Entropy of a three-colour vertex model on the square lattice

Each edge of the infinite square lattice has one of the colours a, b, c. Counting the distinct colours on its four edges, a vertex has Boltzmann weight 1 with one colour or three colours; and is otherwise forbidden. Bound κ = lim Z^(1/N), where Z sums these weights on a rectangle of N vertices, with the outgoing edges free. The entropy per vertex is ln κ.

Bounds are rounded outwards (lower ones down, upper ones up). Gaps and percentages come from the printed numbers.

Let λₙ and μₙ be the growth factors of Z per row on an open strip and on a cylinder, with rows of n vertices. Building Z column by column instead uses a matrix S that is symmetric, because the weights are mirror symmetric. Rayleigh's principle for S, with half of a strip as trial vector, gives κ^(n−m) ≥ λₙ/λₘ for even m < n, and tr Sⁿ gives κⁿ ≤ μₙ for even n (Calkin–Wilf).

Each growth factor is the top eigenvalue of a transfer matrix T, in which a row stands for the n edges that lead to the next. Rows equivalent under spatial symmetry or any permutation of the states form one class. Entry (i, j) sums the weights of all rows of class j that can follow one of class i. Rows that are forbidden, or that nothing can follow, are left out.

With no vertices a row is one free edge, so λ₀ = 3.
Strip of 1, on a alone: λ₁ = 13.
Strip of 2, on aa, ab: T = [25 34; 17 38], so λ₂ = (63 + √2481)/2 ≈ 56.405.
Cylinder of 2, joined both ways round, on aa, ab: T = [13 12; 6 11], so μ₂ = 12 + √73 ≈ 20.544.
Strip of 3, on aaa, aab, aba, abc: T = [45 132 42 50; 33 120 46 50; 21 92 58 58; 25 100 58 54] maps (37, 34, 31, 32) to (9055, 8327, 7559, 7851), so 7559/31 ≤ λ₃ ≤ 7851/32. Numerically, λ₃ ≈ 244.77.
Cylinder of 3, on aaa, aab, abc: T = [15 54 18; 9 52 18; 9 54 20] has the characteristic factor x³ − 87x² + 500x − 372, so μ₃ ≈ 80.874.
Strip of 4, on aaaa, aaab, aaba, aabb, aabc, abab, abac, abba, abbc, abca: T = [89 228 180 122 180 50 116 98 82 82; 57 224 140 90 172 58 132 94 98 70; 45 140 172 90 168 70 144 66 62 78; 61 180 180 146 196 54 116 66 58 70; 45 172 168 98 172 74 144 66 66 70; 25 116 140 54 148 90 180 58 66 82; 29 132 144 58 144 90 172 66 66 82; 49 188 132 66 132 58 132 122 106 74; 41 196 124 58 132 66 132 106 110 78; 41 140 156 70 140 82 164 74 78 78] maps (37, 34, 31, 34, 32, 28, 29, 32, 31, 30) to (39435, 36227, 32703, 36079, 34063, 29883, 30731, 33627, 33039, 32151), so 33627/32 ≤ λ₄ ≤ 32151/30. Numerically, λ₄ ≈ 1062.2.
Cylinder of 4, on aaaa, aaab, aabb, aabc, abab, abac: T = [37 144 92 128 12 36; 18 112 60 108 19 44; 23 120 80 104 14 36; 16 108 52 100 25 48; 6 76 28 100 31 64; 9 88 36 96 32 60] maps (28, 22, 23, 21, 18, 19) to (9908, 7794, 8244, 7482, 6358, 6748), so 6358/18 ≤ μ₄ ≤ 8244/23. Numerically, μ₄ ≈ 355.59.

Each eigenvalue lies between a Rayleigh quotient and the largest ratio (Tv)ᵢ/vᵢ of a positive vector (Collatz–Wielandt), and what follows uses those enclosures unrounded, or the exact values. The table skips some odd n, takes the best m, and gives the least gap so far in ln κ over the entropy, Δ ≈ 1.47 per vertex.
n | m | κ ≥ | κ ≤ | gap/Δ | time
1 | 0 | 4.3333 | – | – | <0.01 s
2 | 0 | 4.3360 | 4.5326 | 3.0% | <0.01 s
3 | 2 | 4.3395 | – | 3.0% | <0.01 s
4 | 2 | 4.3395 | 4.3425 | 0.047% | <0.01 s
5 | 4 | 4.3396 | – | 0.045% | <0.01 s
6 | 4 | 4.339618 | 4.339685 | 0.0011% | 0.02 s
8 | 6 | 4.3396200 | 4.3396219 | 3.0×10⁻⁵% | 0.2 s
10 | 8 | 4.339620071 | 4.339620130 | 9.2×10⁻⁷% | 2 s
12 | 10 | 4.3396200717 | 4.3396200738 | 3.3×10⁻⁸% | 19 s

Parity matters here: μ₃^(1/3) = 4.325 is below κ.

Altogether 1.46778680319 ≤ ln κ ≤ 1.46778680369. Averaging each vertex weight independently, like Pauling, gives κ ≈ 9 × 39/81 = 4.3333, whose logarithm lies 0.099% of Δ below the lower bound.